Do the charges −1, −1.1 and 1.05 bind at masses 1, 1/2 and 0.1?

In the 3D continuum (ħ = 1), three particles with masses 1, 1/2 and 0.1 and charges −1, −1.1 and 1.05 have
H = p₁²/2 + p₂² + 5p₃² + 1.1/r₁₂ − 1.05/r₁₃ − 1.155/r₂₃.
E is the bottom of the spectrum at zero total momentum.

Final and intermediate bounds are rounded outwards (lower ones down, upper ones up), with their coefficients rounded in the safe direction. Percentages come from the printed numbers.

1. The threshold. The atom 13 has reduced mass 1/11 and energy −441/8800 and the atom 23 has reduced mass 1/12 and energy −0.055584375, so binding means E < −0.055584375. Far away, particle 1 feels 1/(20r), so any binding has to come from short distances.

2. One exponential. Any state's mean energy bounds E from above. Put r₁₂ = x + y, r₁₃ = x + z, r₂₃ = y + z, with volume r₁₂r₁₃r₂₃ dx dy dz. For the weight exp(−αx − βy − γz), let Π = αβγ. In units of 1/Π³, the overlap (the integral of 1) is 2(α + β + γ)(αβ + αγ + βγ) − 4Π, and the integral of 1/r₁₂ is 2α²β² + (α + β + γ)Π. By parts, ψ = e^(−F) has ⟨p²⟩ = ⟨∇²F⟩/2. Between two exponentials with exponents a, b and a′, b′ at a particle, its p² gives (a + b)(a′ + b′) − (ab′ + a′b)(1 − cos θ), with θ the angle there, and the integral of 1 − cos θ₁ is 4α²(β + γ). Take ψ = exp(−r₁₂/2 − 13r₂₃/2).
ψ² has (α, β, γ) = (1, 14, 13), Π = 182 and overlap 2·28·209 − 4·182 = 10976. 1/r₁₂ gives 2·14² + 5096 = 5488, 1/r₁₃ gives 2·13² + 5096 = 5434 and 1/r₂₃ gives 2·182² + 5096 = 71344.
Then p₁² gives (1/2)·5488 = 2744, p₂² gives (1/2)·5488 + (13/2)·71344 = 466480 and p₃² gives (13/2)·71344 = 463736. The kinetic energy is (1/2)·2744 + 466480 + 5·463736 = 2786532 and the net attraction is −1.1·5488 + 1.05·5434 + 1.155·71344 = 82071.22.
Multiplying the exponents by λ gives ⟨H⟩ ≤ 253.875λ² − 7.47733λ. At λ ≈ 0.01473, E ≤ −7.47733²/(4·253.875) ≤ −0.055057. That is 0.95% above −0.055584375.

3. Two exponentials. Take ψ = φ + 0.9χ, with φ = exp(−2r₁₂ − 12r₁₃ − 2r₂₃) and χ = exp(−r₁₂ − 13r₂₃).
φ² has (α, β, γ) = (28, 8, 28), Π = 6272 and overlap 2·64·1232 − 4·6272 = 132608. 1/r₁₂ gives 2·224² + 401408 = 501760, 1/r₁₃ gives 2·784² + 401408 = 1630720 and 1/r₂₃ gives 2·224² + 401408 = 501760.
Then p₁² gives 2·501760 + 12·1630720 = 20572160, p₂² gives 2·501760 + 2·501760 = 2007040 and p₃² gives 12·1630720 + 2·501760 = 20572160. The kinetic energy is (1/2)·20572160 + 2007040 + 5·20572160 = 115153920 and the net attraction is −1.1·501760 + 1.05·1630720 + 1.155·501760 = 1739852.8.
φχ has (α, β, γ) = (15, 18, 27), Π = 7290 and overlap 2·60·1161 − 4·7290 = 110160. 1/r₁₂ gives 2·270² + 437400 = 583200, 1/r₁₃ gives 2·405² + 437400 = 765450 and 1/r₂₃ gives 2·486² + 437400 = 909792. The three 1 − cos θ give 40500, 54432 and 96228.
Then p₁² gives 14·110160 − 12·40500 = 1056240, p₂² gives 56·110160 − 28·54432 = 4644864 and p₃² gives 182·110160 − 156·96228 = 5037552. The kinetic energy is (1/2)·1056240 + 4644864 + 5·5037552 = 30360744 and the net attraction is −1.1·583200 + 1.05·765450 + 1.155·909792 = 1213012.26.
χ² has (α, β, γ) = (2, 28, 26), Π = 1456 and overlap 2·56·836 − 4·1456 = 87808. 1/r₁₂ gives 2·56² + 81536 = 87808, 1/r₁₃ gives 2·52² + 81536 = 86944 and 1/r₂₃ gives 2·728² + 81536 = 1141504.
Then p₁² gives 87808, p₂² gives 87808 + 13·1141504 = 14927360 and p₃² gives 13·1141504 = 14839552. The kinetic energy is (1/2)·87808 + 14927360 + 5·14839552 = 89169024 and the net attraction is −1.1·87808 + 1.05·86944 + 1.155·1141504 = 1313139.52.
Relative to φ², the other two have the weights 1.8·(3136/3645)³ ≈ 1.146326 and 0.81·(56/13)³ ≈ 64.74691. The sums are about 5944184 for the norm, 5923376000 for the kinetic energy and 88152090 for the attraction.
Multiplying the exponents by λ gives ⟨H⟩ ≤ 996.500λ² − 14.8299λ. At λ ≈ 0.007441, E ≤ −14.8299²/(4·996.500) ≤ −0.055174.

Result: E ≤ −0.055584375, the threshold itself. The trial states reach only −0.055174, so they fail to prove binding. A large basis reaches −0.057748 (uncertified).

Second case. Three particles with masses 1, 1/2 and 0.1 and charges −1, −1 and 1.1 have
H = p₁²/2 + p₂² + 5p₃² + 1/r₁₂ − 1.1/r₁₃ − 1.1/r₂₃.

1. The threshold. The atom 13 has reduced mass 1/11 and energy −0.055 and the atom 23 has reduced mass 1/12 and energy −121/2400, so binding means E < −0.055. Far away, particle 2 feels −1/(10r), which guarantees some binding but not how much.

2. One exponential. Take ψ = exp(−r₁₂/2 − 9r₁₃/2 − r₂₃/2).
ψ² has (α, β, γ) = (10, 2, 10), Π = 200 and overlap 2·22·140 − 4·200 = 5360. 1/r₁₂ gives 2·20² + 4400 = 5200, 1/r₁₃ gives 2·100² + 4400 = 24400 and 1/r₂₃ gives 2·20² + 4400 = 5200.
Then p₁² gives (1/2)·5200 + (9/2)·24400 = 112400, p₂² gives (1/2)·5200 + (1/2)·5200 = 5200 and p₃² gives (9/2)·24400 + (1/2)·5200 = 112400. The kinetic energy is (1/2)·112400 + 5200 + 5·112400 = 623400 and the net attraction is −5200 + 1.1·24400 + 1.1·5200 = 27360.
Multiplying the exponents by λ gives ⟨H⟩ ≤ 116.306λ² − 5.10447λ. At λ ≈ 0.02194, E ≤ −5.10447²/(4·116.306) ≤ −0.056006. That is 1.8% below −0.055.

3. Two exponentials. Take ψ = φ + χ, with φ = exp(−3r₁₃ − 7r₂₃) and χ = exp(−r₁₂ − 7r₁₃ − r₂₃).
φ² has (α, β, γ) = (6, 14, 20), Π = 1680 and overlap 2·40·484 − 4·1680 = 32000. 1/r₁₂ gives 2·84² + 67200 = 81312, 1/r₁₃ gives 2·120² + 67200 = 96000 and 1/r₂₃ gives 2·280² + 67200 = 224000.
Then p₁² gives 3·96000 = 288000, p₂² gives 7·224000 = 1568000 and p₃² gives 3·96000 + 7·224000 = 1856000. The kinetic energy is (1/2)·288000 + 1568000 + 5·1856000 = 10992000 and the net attraction is −81312 + 1.1·96000 + 1.1·224000 = 270688.
φχ has (α, β, γ) = (11, 9, 18), Π = 1782 and overlap 2·38·459 − 4·1782 = 27756. 1/r₁₂ gives 2·99² + 67716 = 87318, 1/r₁₃ gives 2·198² + 67716 = 146124 and 1/r₂₃ gives 2·162² + 67716 = 120204. The three 1 − cos θ give 13068, 9396 and 25920.
Then p₁² gives 24·27756 − 3·13068 = 626940, p₂² gives 14·27756 − 7·9396 = 322812 and p₃² gives 80·27756 − 52·25920 = 872640. The kinetic energy is (1/2)·626940 + 322812 + 5·872640 = 4999482 and the net attraction is −87318 + 1.1·146124 + 1.1·120204 = 205642.8.
χ² has (α, β, γ) = (16, 4, 16), Π = 1024 and overlap 2·36·384 − 4·1024 = 23552. 1/r₁₂ gives 2·64² + 36864 = 45056, 1/r₁₃ gives 2·256² + 36864 = 167936 and 1/r₂₃ gives 2·64² + 36864 = 45056.
Then p₁² gives 45056 + 7·167936 = 1220608, p₂² gives 45056 + 45056 = 90112 and p₃² gives 7·167936 + 45056 = 1220608. The kinetic energy is (1/2)·1220608 + 90112 + 5·1220608 = 6803456 and the net attraction is −45056 + 1.1·167936 + 1.1·45056 = 189235.2.
Relative to φ², the other two have the weights 2·(280/297)³ ≈ 1.675848 and (105/64)³ ≈ 4.415989. The sums are about 182520.2 for the norm, 49414360 for the kinetic energy and 1450975 for the attraction.
Multiplying the exponents by λ gives ⟨H⟩ ≤ 270.734λ² − 7.94966λ. At λ ≈ 0.01468, E ≤ −7.94966²/(4·270.734) ≤ −0.058357.

Result: E ≤ −0.058357. The system is bound by at least 0.058357 − 0.055 = 0.003357, or about 6.1% of the atom's binding energy. A large basis gives −0.061607 (uncertified), so the proof finds about 51% of the binding.
Step 3's state has ⟨1/r₁₂⟩ ≤ 0.0344, ⟨1/r₁₃⟩ ≈ 0.0871 and ⟨1/r₂₃⟩ ≈ 0.0502. So it stays below −0.055 while the coefficient of 1/r₁₂ is under 1 + 0.003357/0.0344 ≥ 1.097.